Three Coulomb attractions of strengths 2, 3 and 2 between masses 1, 3 and 4

In the 3D continuum (ħ = 1), three particles with masses 1, 3 and 4 have
H = p₁²/2 + p₂²/6 + p₃²/8 − 2/r₁₂ − 3/r₁₃ − 2/r₂₃.
E is the bottom of the spectrum at zero total momentum.

Final and intermediate bounds are rounded outwards (lower ones down, upper ones up), with their coefficients rounded in the safe direction. Gaps come from the printed bounds.

1. Pairs. If the momentum k is conjugate to a separation r, then ak² − g/r is a hydrogen atom, so at least −g²/(4a). A sum of such terms is at least the sum of their minima. If each particle splits its kinetic energy equally among its pairs, they get a = 1/3, 5/16, 7/48, and E ≥ −(4/(1/3) + 9/(5/16) + 4/(7/48))/4 = −597/35 ≥ −17.058.

2. Pairs at zero total momentum. Each of these momenta is conjugate to its pair's separation, and is squared using p₁ + p₂ + p₃ = 0:
k₁₂ = 2p₁/3 − p₂/3, k₁₂² = 2p₁²/3 + p₂²/3 − 2p₃²/9
k₁₃ = 3p₁/4 − p₃/4, k₁₃² = 3p₁²/4 − 3p₂²/16 + p₃²/4
k₂₃ = 0.6p₂ − 0.4p₃, k₂₃² = −0.24p₁² + 0.6p₂² + 0.4p₃²
The kinetic energy is at least 0.338k₁₂² + 0.438k₁₃² + 0.226k₂₃², term by term:
p₁²: (2/3)·0.338 + (3/4)·0.438 − 0.24·0.226 ≤ 1/2
p₂²: (1/3)·0.338 − (3/16)·0.438 + 0.6·0.226 ≤ 1/6
p₃²: −(2/9)·0.338 + (1/4)·0.438 + 0.4·0.226 ≤ 1/8
So E ≥ −(4/0.338 + 9/0.438 + 4/0.226)/4 ≥ −12.521.

3. Local energy. The positive ψ = exp(−3r₁₂/2 − 2.4r₁₃ − 24r₂₃/7) cancels every 1/r, and by Barta's inequality E is at least the least value of
Hψ/ψ = −3/2 − 3.6 − 24/7 − 3.6·cos θ₁ − (12/7)·cos θ₂ − (72/35)·cos θ₃,
where θᵢ is the triangle's angle at i. With unit vectors eᵢ along the opposite sides, taken round the triangle, Σ wᵢ cos θᵢ = w₁w₂w₃(Σ 1/wᵢ² − |Σ eᵢ/wᵢ|²)/2. Dropping the square leaves (3.6·(72/35)/(12/7) + 3.6·(12/7)/(72/35) + (72/35)·(12/7)/3.6)/2 = 10167/2450. So E ≥ −12.679.

4. A trial state. Any state's mean energy bounds E from above. Put r₁₂ = x + y, r₁₃ = x + z, r₂₃ = y + z, with volume r₁₂r₁₃r₂₃ dx dy dz. For the weight exp(−αx − βy − γz), let Π = αβγ. In units of 1/Π³, the overlap (the integral of 1) is 2(α + β + γ)(αβ + αγ + βγ) − 4Π, and the integral of 1/r₁₂ is 2α²β² + (α + β + γ)Π. By parts, ψ = e^(−F) has ⟨p²⟩ = ⟨∇²F⟩/2. Take ψ = exp(−r₁₂ − 3r₁₃/2 − 5r₂₃/2).
ψ² has (α, β, γ) = (5, 7, 8), Π = 280 and overlap 2·20·131 − 4·280 = 4120. 1/r₁₂ gives 2·35² + 5600 = 8050, 1/r₁₃ gives 2·40² + 5600 = 8800 and 1/r₂₃ gives 2·56² + 5600 = 11872.
Then p₁² gives 8050 + (3/2)·8800 = 21250, p₂² gives 8050 + (5/2)·11872 = 37730 and p₃² gives (3/2)·8800 + (5/2)·11872 = 42880. The kinetic energy is (1/2)·21250 + (1/6)·37730 + (1/8)·42880 = 66820/3 and the net attraction is 2·8050 + 3·8800 + 2·11872 = 66244.
Multiplying the exponents by λ gives ⟨H⟩ ≤ 5.40615λ² − 16.0786λ. At λ ≈ 1.487, E ≤ −16.0786²/(4·5.40615) ≤ −11.954.

Result: −12.521 ≤ E ≤ −11.954. Relative to the trial state's total binding, 11.954, the gaps are 42.7% (equal shares), 4.7% (tuned shares) and 6.1% (local energy). A large basis gives −11.967 (uncertified), 0.554 above the lower bound and 0.013 below the upper.

Since ⟨k²⟩ ≥ ⟨1/r⟩², step 2 also shows that the true ground state has Σ a(⟨1/r⟩ − g/(2a))² ≤ 12.521 − 11.954 = 0.567. Hence
⟨1/r₁₂⟩ lies within √(0.567/0.338) of 2/(2·0.338), so between 1.66 and 4.26; the trial state has 2.91.
⟨1/r₁₃⟩ lies within √(0.567/0.438) of 3/(2·0.438), so between 2.28 and 4.57; the trial state has 3.18.
⟨1/r₂₃⟩ lies within √(0.567/0.226) of 2/(2·0.226), so between 2.84 and 6.01; the trial state has 4.28.

Second case. Three particles with masses 1, 3 and 4 have
H = p₁²/2 + p₂²/6 + p₃²/8 − 2/r₁₂ − 3/r₁₃ − 4/r₂₃.

1. Pairs. If each particle splits its kinetic energy equally among its pairs, they get a = 1/3, 5/16, 7/48, and E ≥ −(4/(1/3) + 9/(5/16) + 16/(7/48))/4 = −1317/35 ≥ −37.63.

2. Pairs at zero total momentum.
k₁₂ = 5p₁/6 − p₂/6, k₁₂² = 5p₁²/6 + p₂²/6 − 5p₃²/36
k₁₃ = 0.9p₁ − p₃/10, k₁₃² = 0.9p₁² − 0.09p₂² + p₃²/10
k₂₃ = 0.56p₂ − 0.44p₃, k₂₃² = −0.2464p₁² + 0.56p₂² + 0.44p₃²
The kinetic energy is at least 0.265k₁₂² + 0.386k₁₃² + 0.28k₂₃², term by term:
p₁²: (5/6)·0.265 + 0.9·0.386 − 0.2464·0.28 ≤ 1/2
p₂²: (1/6)·0.265 − 0.09·0.386 + 0.56·0.28 ≤ 1/6
p₃²: −(5/36)·0.265 + 0.1·0.386 + 0.44·0.28 ≤ 1/8
So E ≥ −(4/0.265 + 9/0.386 + 16/0.28)/4 ≥ −23.89.

3. Local energy. The positive ψ = exp(−3r₁₂/2 − 2.4r₁₃ − 48r₂₃/7) cancels every 1/r, and by Barta's inequality E is at least the least value of
Hψ/ψ = −3/2 − 3.6 − 96/7 − 3.6·cos θ₁ − (24/7)·cos θ₂ − (144/35)·cos θ₃,
where θᵢ is the triangle's angle at i. Dropping the square leaves ((144/35)·3.6/(24/7) + (144/35)·(24/7)/3.6 + 3.6·(24/7)/(144/35))/2 = 13767/2450. So E ≥ −24.44.

4. A trial state. Take ψ = exp(−r₁₂ − 3r₁₃/2 − 4r₂₃).
ψ² has (α, β, γ) = (5, 10, 11), Π = 550 and overlap 2·26·215 − 4·550 = 8980. 1/r₁₂ gives 2·50² + 14300 = 19300, 1/r₁₃ gives 2·55² + 14300 = 20350 and 1/r₂₃ gives 2·110² + 14300 = 38500.
Then p₁² gives 19300 + (3/2)·20350 = 49825, p₂² gives 19300 + 4·38500 = 173300 and p₃² gives (3/2)·20350 + 4·38500 = 184525. The kinetic energy is (1/2)·49825 + (1/6)·173300 + (1/8)·184525 = 1844675/24 and the net attraction is 2·19300 + 3·20350 + 4·38500 = 253650.
Multiplying the exponents by λ gives ⟨H⟩ ≤ 8.5592λ² − 28.246λ. At λ ≈ 1.650, E ≤ −28.246²/(4·8.5592) ≤ −23.30.

Result: −23.89 ≤ E ≤ −23.30. Relative to the trial state's total binding, 23.30, the gaps are 61.5% (equal shares), 2.5% (tuned shares) and 4.9% (local energy). A large basis gives −23.32 (uncertified).

Since ⟨k²⟩ ≥ ⟨1/r⟩², step 2 also shows that the true ground state has Σ a(⟨1/r⟩ − g/(2a))² ≤ 23.89 − 23.30 = 0.59. Hence
⟨1/r₁₂⟩ lies within √(0.59/0.265) of 2/(2·0.265), so between 2.28 and 5.27; the trial state has 3.55.
⟨1/r₁₃⟩ lies within √(0.59/0.386) of 3/(2·0.386), so between 2.64 and 5.13; the trial state has 3.74.
⟨1/r₂₃⟩ lies within √(0.59/0.28) of 4/(2·0.28), so between 5.69 and 8.60; the trial state has 7.07.

Third case. Three particles with masses 1, 3 and 4 have
H = p₁²/2 + p₂²/6 + p₃²/8 − 2/r₁₂ − 4/r₁₃ − 3/r₂₃.

1. Pairs. If each particle splits its kinetic energy equally among its pairs, they get a = 1/3, 5/16, 7/48, and E ≥ −(4/(1/3) + 16/(5/16) + 9/(7/48))/4 = −1093/35 ≥ −31.23.

2. Pairs at zero total momentum.
k₁₂ = 0.7p₁ − 0.3p₂, k₁₂² = 0.7p₁² + 0.3p₂² − 0.21p₃²
k₁₃ = 0.8p₁ − p₃/5, k₁₃² = 0.8p₁² − 0.16p₂² + p₃²/5
k₂₃ = 2p₂/3 − p₃/3, k₂₃² = −2p₁²/9 + 2p₂²/3 + p₃²/3
The kinetic energy is at least 0.252k₁₂² + 0.473k₁₃² + 0.249k₂₃², term by term:
p₁²: 0.7·0.252 + 0.8·0.473 − (2/9)·0.249 ≤ 1/2
p₂²: 0.3·0.252 − 0.16·0.473 + (2/3)·0.249 ≤ 1/6
p₃²: −0.21·0.252 + 0.2·0.473 + (1/3)·0.249 ≤ 1/8
So E ≥ −(4/0.252 + 16/0.473 + 9/0.249)/4 ≥ −21.47.

3. Local energy. The positive ψ = exp(−3r₁₂/2 − 3.2r₁₃ − 36r₂₃/7) cancels every 1/r, and by Barta's inequality E is at least the least value of
Hψ/ψ = −3/2 − 6.4 − 54/7 − 4.8·cos θ₁ − (18/7)·cos θ₂ − (144/35)·cos θ₃,
where θᵢ is the triangle's angle at i. Dropping the square leaves (4.8·(144/35)/(18/7) + 4.8·(18/7)/(144/35) + (144/35)·(18/7)/4.8)/2 = 15783/2450. So E ≥ −22.06.

4. A trial state. Take ψ = exp(−r₁₂ − 2r₁₃ − 7r₂₃/2).
ψ² has (α, β, γ) = (6, 9, 11), Π = 594 and overlap 2·26·219 − 4·594 = 9012. 1/r₁₂ gives 2·54² + 15444 = 21276, 1/r₁₃ gives 2·66² + 15444 = 24156 and 1/r₂₃ gives 2·99² + 15444 = 35046.
Then p₁² gives 21276 + 2·24156 = 69588, p₂² gives 21276 + (7/2)·35046 = 143937 and p₃² gives 2·24156 + (7/2)·35046 = 170973. The kinetic energy is (1/2)·69588 + (1/6)·143937 + (1/8)·170973 = 641241/8 and the net attraction is 2·21276 + 4·24156 + 3·35046 = 244314.
Multiplying the exponents by λ gives ⟨H⟩ ≤ 8.8943λ² − 27.109λ. At λ ≈ 1.524, E ≤ −27.109²/(4·8.8943) ≤ −20.65.

Result: −21.47 ≤ E ≤ −20.65. Relative to the trial state's total binding, 20.65, the gaps are 51.2% (equal shares), 4.0% (tuned shares) and 6.8% (local energy). A large basis gives −20.68 (uncertified).

Since ⟨k²⟩ ≥ ⟨1/r⟩², step 2 also shows that the true ground state has Σ a(⟨1/r⟩ − g/(2a))² ≤ 21.47 − 20.65 = 0.82. Hence
⟨1/r₁₂⟩ lies within √(0.82/0.252) of 2/(2·0.252), so between 2.16 and 5.78; the trial state has 3.60.
⟨1/r₁₃⟩ lies within √(0.82/0.473) of 4/(2·0.473), so between 2.91 and 5.55; the trial state has 4.08.
⟨1/r₂₃⟩ lies within √(0.82/0.249) of 3/(2·0.249), so between 4.20 and 7.84; the trial state has 5.93.